Seven quantum particles joined as a network of 16 bonds: bounds from springs

Seven distinguishable particles of mass 1 move in the two-dimensional continuum at zero total momentum. They are bonded along 12, 13, 14, 15, 16, 17, 24, 27, 35, 36, 37, 45, 46, 56, 57, 67, and H = Σpᵢ²/2mᵢ + Σ_bonds v(r), with ħ = 1. Bound the ground-state energy E for v = ln r and v = r³.

Bounds are rounded outwards (lower ones down, upper ones up), and the constants in their formulas in the safe direction. Percentages come from the printed numbers.

If the kinetic energy is at least Σap², with each p conjugate to its bond, then E is at least the sum of the lowest levels e(a) of ap² + v. The naive split divides each particle's 1/2m equally among its bonds. Any springs kr²/2 on the bonds give a split that wastes nothing: if their ground state has ⟨r²⟩ = D on a bond, then a = kD²/2 and p = Σₗ⟨rₗ·r⟩pₗ/⟨r²⟩ (optimized Hall–Post). In the tables D, a and e are rounded down in turn, and sums count each bond of a row. For k = 1 the normal modes' z = ω² solve (z − 4)(z − 6)(z − 7)(z³ − 15z² + 71z − 103) = 0, and are 2.79, 4, 5.54, 6, 6.68, 7, so Σω = ΣD ≈ 13.70.
bonds | naive a | D | a
12 | 1/12 + 1/6 = 1/4 | 0.907606 | 0.411874
13 | 1/12 + 1/8 = 5/24 | 0.841816 | 0.354327
14 | 1/12 + 1/8 = 5/24 | 0.838659 | 0.351674
15, 16 | 1/12 + 1/10 = 11/60 | 0.792783 | 0.314252
17 | 1/12 + 1/10 = 11/60 | 0.791441 | 0.313189
24 | 1/6 + 1/8 = 7/24 | 0.971354 | 0.471764
27 | 1/6 + 1/10 = 4/15 | 0.945865 | 0.447330
35, 36 | 1/8 + 1/10 = 9/40 | 0.862846 | 0.372251
37 | 1/8 + 1/10 = 9/40 | 0.864661 | 0.373819
45, 46 | 1/8 + 1/10 = 9/40 | 0.878260 | 0.385670
56 | 1/10 + 1/10 = 1/5 | 0.816496 | 0.333332
57, 67 | 1/10 + 1/10 = 1/5 | 0.827884 | 0.342695

For v = ln r, scaling gives e(a) ≥ 0.526508 + (ln a)/2. The best springs obey k ∝ 1/D, solved by iteration (0.06 s) and rounded.
bond | naive e | e at k = 1 | tuned k | D | a | e
12 | −0.1667 | 0.0829 | 0.82 | 0.99442 | 0.40543 | 0.0751
13 | −0.2578 | 0.0077 | 0.93 | 0.87434 | 0.35547 | 0.0093
14 | −0.2578 | 0.0039 | 0.92 | 0.88700 | 0.36191 | 0.0183
15 (×2) | −0.3218 | −0.0523 | 1 | 0.81261 | 0.33016 | −0.0276
17 | −0.3218 | −0.0540 | 0.99 | 0.81758 | 0.33087 | −0.0266
24 | −0.0896 | 0.1508 | 0.75 | 1.08535 | 0.44174 | 0.1179
27 | −0.1344 | 0.1242 | 0.78 | 1.04257 | 0.42391 | 0.0973
35 (×2) | −0.2194 | 0.0324 | 0.9 | 0.90028 | 0.36472 | 0.0221
37 | −0.2194 | 0.0345 | 0.9 | 0.90545 | 0.36892 | 0.0279
45 (×2) | −0.2194 | 0.0501 | 0.87 | 0.93115 | 0.37716 | 0.0389
56 | −0.2783 | −0.0229 | 0.97 | 0.84066 | 0.34275 | −0.0089
57 (×2) | −0.2783 | −0.0090 | 0.95 | 0.85706 | 0.34891 | 3×10⁻⁵
Summing over bonds gives E ≥ −3.8036 (naive), 0.3695 (k = 1) and 0.37716 (tuned k). Parabolas α + 1.51 kr²/2 that touch v lie above it, so envelope theory gives Σα + Σω ≤ −10.4827 + 13.0060 × √1.51, and E ≤ 5.4994. A Gaussian with variances sD has ⟨H⟩ ≤ 3.2515/s + 8 ln s + 0.084109, so E ≤ 0.8816 at s = 0.406. Write it as exp(−ρ²/4s). Any function of this hyperradius ρ sees at most −1.0839∇² + 16 ln ρ − 19.110 in 12 dimensions, the operator that reproduces those terms, so E ≤ 0.7733.
Thus 0.37716 ≤ E ≤ 0.7733. Relative to ⟨T⟩ = 8, the three splits fall short by 57%, 5.0% and 5.0%, and the envelope misses by 59%. Tuning the springs closes 2% of the gap left at k = 1.

For v = r³, scaling gives e(a) ≥ 2.18746 a^(3/5). The best springs obey k ∝ √D, solved by iteration (0.06 s) and rounded.
bond | naive e | e at k = 1 | tuned k | D | a | e
12 | 0.952 | 1.28469 | 0.97 | 0.923014 | 0.413198 | 1.28716
13 | 0.853 | 1.17376 | 0.94 | 0.868181 | 0.354256 | 1.17362
14 | 0.853 | 1.16848 | 0.94 | 0.860636 | 0.348126 | 1.16140
15 (×2) | 0.790 | 1.09221 | 0.92 | 0.820847 | 0.309943 | 1.08320
17 | 0.790 | 1.08999 | 0.91 | 0.819077 | 0.305253 | 1.07333
24 | 1.044 | 1.39371 | 1 | 0.980669 | 0.480855 | 1.40977
27 | 0.989 | 1.34994 | 0.99 | 0.959341 | 0.455565 | 1.36480
35 (×2) | 0.893 | 1.20904 | 0.95 | 0.888094 | 0.374637 | 1.21368
37 | 0.893 | 1.21209 | 0.95 | 0.889666 | 0.375965 | 1.21626
45 (×2) | 0.893 | 1.23500 | 0.96 | 0.899758 | 0.388590 | 1.24060
56 | 0.832 | 1.13153 | 0.93 | 0.843649 | 0.330960 | 1.12669
57 (×2) | 0.832 | 1.15049 | 0.93 | 0.855193 | 0.340080 | 1.14521
Summing over bonds gives E ≥ 14.022 (naive), 19.17767 (k = 1) and 19.17841 (tuned k). Parabolas α + 2.39 kr²/2 that touch v lie below it, so envelope theory gives Σα + Σω ≥ −3.441 + 13.341 × √2.39, and E ≥ 17.183. A Gaussian with variances sD has ⟨H⟩ ≤ 3.33548/s + 49.6694 s^(3/2), so E ≤ 19.259 at s = 0.289. Functions of its hyperradius see at most −1.11183∇² + 1.12614 ρ³ in 12 dimensions, so E ≤ 19.236.
Thus 19.17841 ≤ E ≤ 19.236. Relative to the best upper bound, the three splits fall short by 27%, 0.30% and 0.30%, and the envelope misses by 11%. Tuning the springs closes 1% of the gap left at k = 1.